Ising model on the hcp lattice, with J₁, J₁′, J₂ and Y

The infinite hcp lattice consists of the integer points (x, y, z) with x − y ≡ 0 mod 3 for even z and x − y ≡ 1 mod 3 for odd z, with metric R² = x² + xy + y² + 2z². Each site has a spin σ = ±1, and H = Σ J σᵢσⱼ + Σ Y σᵢσⱼσₖσₗ, counting each pair once, with couplings labelled by symmetry class. Y acts on every image of the tetrahedron (0,0,0), (1,1,0), (1,0,1), (0,2,1) (6 per site).

class | R² | example | pairs per site
1 | 3 | (0,0,0) to (1,1,0), Δz = 0 | 3
1′ | 3 | (0,0,0) to (1,0,1), Δz = ±1 | 3
2 | 6 | (0,0,0) to (0,2,1) | 3

Bound the ground-state energy per site, E₀, for (J₁, J₁′, J₂, Y) = (3, −3, 1, 1), (3, 2, −1, 1), (6, 5, 1, −1), (4, −1, 2, −2) and (5, −3, −2, −2).

With spatial averages C = ⟨σᵢσⱼ⟩ and U = ⟨σᵢσⱼσₖσₗ⟩, the energy per site is E = 3J₁C₁ + 3J₁′C₁′ + 3J₂C₂ + 6YU. An inequality that holds in every state of a small cluster can be averaged over all the cluster's symmetry images. That makes it a linear constraint on these moments in any configuration, periodic or not. Below, a, b, c, … are the values on a cluster's sites, in order, and brackets give the classes of their pairs. Each step adds a constraint that the last optimum violates, and minimizes E again. The steps were picked from a wider search, with the final certificate known.

For (3, −3, 1, 1), E = 9C₁ − 9C₁′ + 3C₂ + 6U. Term by term, E ≥ −27 at the moments (C₁, C₁′, C₂, U) = (−1, 1, −1, −1).
On the equilateral triangle a (0,0,0), b (1,1,0), c (1,0,1) [ab in class 1; ac, bc in 1′], ⟨(a+b−c)²⟩ = 3 + 2C₁ − 4C₁′ ≥ 1, as the sum is odd, so L₁ = 1 + C₁ − 2C₁′ ≥ 0. It was −2 at the last optimum; now linear programming gives E ≥ −18 at (−1, 0, −1, −1).
On the right triangle a (0,0,0), b (1,1,0), c (0,2,1) [ab in 1; bc in 1′; ac in 2], (a+b+c)² ≥ 1 gives L₂ = 1 + C₁ + C₁′ + C₂ ≥ 0. It was −1; now E ≥ −15 at (−1, 0, 0, −1).
On (0,0,0), (1,1,0), (−1,2,0) [all pairs in class 1], (a+b+c)² ≥ 1 gives L₃ = 1 + 3C₁ ≥ 0. It was −2, but (−1/3, 1/3, −1, −1) still reaches −15.
On the tetrahedron a (0,0,0), b (1,1,0), c (1,0,1), d (0,2,1) [ab, cd in 1; ac, bc, bd in 1′; ad in 2; abcd in U], ⟨(1−a)(1−b)(1+c)(1+d) + (1+a)(1+b)(1−c)(1−d)⟩ = 2 + 4C₁ − 6C₁′ − 2C₂ + 2U, so L₄ = 1 + 2C₁ − 3C₁′ − C₂ + U ≥ 0. It was −2/3; now E ≥ −63/5 at (−1/5, 1/5, −1, −1).
On the sites of L₄, ⟨(1−a)(1+b)(1+c)(1−d) + (1+a)(1−b)(1−c)(1+d)⟩ = 2 − 4C₁ − 2C₁′ + 2C₂ + 2U, so L₅ = 1 − 2C₁ − C₁′ + C₂ + U ≥ 0. It was −4/5; now E ≥ −11 at (−1/3, 1/3, −1, −1/3).
The certificate is E + 11 = 5L₃ + (3/2)L₄ + (9/2)L₅, in which no term is negative. From above, a search of periodic cells suggests σ = −1 only where x + y + z ≡ 0 mod 2 (4-site cell). Per cell 8 of 12, 4 of 12 and 12 of 12 pairs are antiparallel, which matches the optimum, so E₀ = −11.
Relative to the ordering energy (a uniformly random configuration’s energy minus this one’s), 11, the gap went 145%, 64%, 36%, 36%, 15%, 0, and dropping one constraint reopens it to 18% (L₄) or 15% (L₅). Dropping just L₃ costs nothing. For general couplings the multipliers are (3J₂ − 3J₁′ − 12Y)/2 on L₁, (2J₁ + J₁′ + 3J₂ + 4Y)/2 on L₃, (6Y − 3J₂)/2 on L₄ and (3J₂ + 6Y)/2 on L₅. Varying J₁′ alone, the proof holds for −13 ≤ J₁′ ≤ −3. Below −13 the structure is beaten by σ = +1 everywhere, with moments (1, 1, 1, 1).

For (3, 2, −1, 1), E = 9C₁ + 6C₁′ − 3C₂ + 6U. With L₁ to L₅, E ≥ −18 at (−1/3, −1, 1, −1).
On the sites of L₁, (a+b+c)² ≥ 1 gives L₆ = 1 + C₁ + 2C₁′ ≥ 0. It was −4/3; now E ≥ −90/7 at (−1/7, −3/7, 1, −1).
On the sites of L₄, ⟨(1−a)(1−b)(1−c)(1−d) + (1+a)(1+b)(1+c)(1+d)⟩ = 2 + 4C₁ + 6C₁′ + 2C₂ + 2U, so L₇ = 1 + 2C₁ + 3C₁′ + C₂ + U ≥ 0. It was −4/7; now E ≥ −11 at (0, −1/3, 1, −1).
On the sites of L₂, (b+c−a)² ≥ 1 gives L₈ = 1 − C₁ + C₁′ − C₂ ≥ 0. It was −1/3; now E ≥ −10 at (−1/3, −1/3, 1, −1/3).
The certificate is E + 10 = (11/4)L₄ + (1/2)L₆ + (13/4)L₇ + (7/2)L₈. Take σ = −1 only where x + y ≡ 0 mod 2 (4-site cell, B19 order). Per cell 8 of 12, 8 of 12 and 0 of 12 pairs are antiparallel, which matches the optimum, so E₀ = −10.
Relative to the ordering energy, 10, the gap went 80%, 29%, 10%, 0, and dropping one constraint reopens it to 27% (L₄), 26% (L₇) or 10% (L₈). Dropping just L₆ costs nothing. As U = −1/3 + (1/6)L₄ − (4/3)L₆ + (5/6)L₇ + (2/3)L₈, any configuration within ε of E₀ has −1/3 − (8/3)ε ≤ U ≤ −1/3 + (10/39)ε.

For (6, 5, 1, −1), E = 18C₁ + 15C₁′ + 3C₂ − 6U. With L₁ to L₈, E ≥ −18 at (−1/3, −1/3, −1/3, 1).
On a (0,0,0), b (1,1,0), c (−1,2,0), d (1,0,1), e (0,2,1) [ab, ac, bc, de in 1; ad, bd, be, ce in 1′; ae, cd in 2], ⟨(a+b+c+d+e)²⟩ = 5 + 8C₁ + 8C₁′ + 4C₂ ≥ 1, so L₉ = 1 + 2C₁ + 2C₁′ + C₂ ≥ 0. It was −2/3; now E ≥ −16 at (−1/3, −1/3, 1/3, 1).
On the tetrahedron a (0,0,0), b (1,1,0), c (1,0,1), d (0,2,1), add these lines, whose means follow the arrows:
  bc → C₁′
  −ad → −C₂
  −abcd → −U
Over 2⁴ states the least sum is −1, so L₁₀ = 1 + C₁′ − C₂ − U ≥ 0. It was −2/3; now E ≥ −14 at (−1/3, −1/9, −1/9, 1).
On a (0,0,0), b (1,1,0), c (−1,2,0), d (1,0,1), e (0,2,1), add:
  ac → C₁
  −(abde + bcde) → −2U
Over 2⁵ states the least sum is −1, so L₁₁ = 1 + C₁ − 2U ≥ 0. It was −4/3; now E ≥ −12 at (−1/3, −1/3, 1/3, 1/3).
The certificate is E + 12 = (3/2)L₃ + 6L₉ + 3L₁₀ + (3/2)L₁₁. Take σ = −1 only where y + 2z ≡ 0, 1 mod 4 (8-site cell). Per cell 16 of 24, 16 of 24 and 8 of 24 pairs are antiparallel, which matches the optimum, so E₀ = −12.
Relative to the ordering energy, 12, the gap went 50%, 33%, 17%, 0, and dropping one constraint reopens it to 10% (L₃) or 17% (L₁₁). Dropping just L₉ or L₁₀ costs nothing. The simpler choice of σ = −1 only where x + y ≡ 0 mod 2 (4-site cell, B19 order) has moments (−1/3, −1/3, 1, −1/3), so the certificate's nonzero terms are L₉ = 2/3 and L₁₁ = 4/3, and it lies 6·(2/3) + (3/2)·(4/3) = 6 above the lower bound.

For (4, −1, 2, −2), E = 12C₁ − 3C₁′ + 6C₂ − 12U. With L₁ to L₁₁, E ≥ −15 at (−1/3, 1/3, −1, 1/3).
On the sites of L₁₀, add:
  −bc → −C₁′
  ad → C₂
  −abcd → −U
Over 2⁴ states the least sum is −1, so L₁₂ = 1 − C₁′ + C₂ − U ≥ 0. It was −2/3; now E ≥ −35/3 at (−1/3, 1/9, −5/9, 1/3).
On the sites of L₁₁, add:
  2ac + ab + bc → 4C₁
  ad + ce → 2C₁′
  ae + cd → 2C₂
  −(abde + bcde) → −2U
Over 2⁵ states the least sum is −2, so L₁₃ = 1 + 2C₁ + C₁′ + C₂ − U ≥ 0. It was −4/9; now E ≥ −11 at (−1/3, 1/3, −1/3, 1/3).
The certificate is E + 11 = 2L₃ + 3L₁₁ + (9/2)L₁₂ + (3/2)L₁₃. Take σ = −1 only where y ≡ 0, 1 mod 4 (8-site cell). Per cell 16 of 24, 8 of 24 and 16 of 24 pairs are antiparallel, which matches the optimum, so E₀ = −11.
Relative to the ordering energy, 11, the gap went 36%, 6.1%, 0, and dropping one constraint reopens it to 36% (L₁₁), 23% (L₁₂) or 6.1% (L₁₃). Dropping just L₃ costs nothing. For general couplings the multipliers are (2J₁ − 2J₁′ − J₂ + 2Y)/2 on L₃, (−3J₂ − 6Y)/2 on L₁₁, (3J₂ − 3J₁′)/2 on L₁₂ and (3J₁′ + 3J₂)/2 on L₁₃. Varying Y alone, the proof holds for −4 ≤ Y ≤ −1. Below −4 the structure is beaten by σ = −1 only where z ≡ 0 mod 2 (2-site cell), with moments (1, −1, −1, 1). Above −1 it is beaten by σ = −1 only where x + y + z ≡ 0 mod 2 (4-site cell), with moments (−1/3, 1/3, −1, −1/3).

For (5, −3, −2, −2), E = 15C₁ − 9C₁′ − 6C₂ − 12U. With L₁ to L₁₃, E ≥ −13 at (−1/3, 0, 2/3, 1/3).
On the sites of L₉, ⟨(a+b+c−d−e)²⟩ = 5 + 8C₁ − 8C₁′ − 4C₂ ≥ 1, so L₁₄ = 1 + 2C₁ − 2C₁′ − C₂ ≥ 0. It was −1/3; now E ≥ −12 at (1, 1, 1, 1).
The certificate is E + 12 = L₁₀ + 5L₁₁ + 5L₁₄ + (1 − U). Take σ = +1 everywhere. Per cell 0 of 6, 0 of 6 and 0 of 6 pairs are antiparallel, which matches the optimum, so E₀ = −12.
Relative to the ordering energy, 12, the gap went 8.3%, 0, and dropping one constraint reopens it to 50% (L₁₁) or 8.3% (L₁₄). Dropping just L₁₀ costs nothing. As C₂ = 1 − (2/3)L₁₀ + (2/3)L₁₁ − (1/3)L₁₄ − (2/3)(1 − U), and C₂ ≤ 1 always, any configuration within ε of E₀ has 1 − (2/3)ε ≤ C₂ ≤ 1.

The searches whose results were kept took 0.9 s.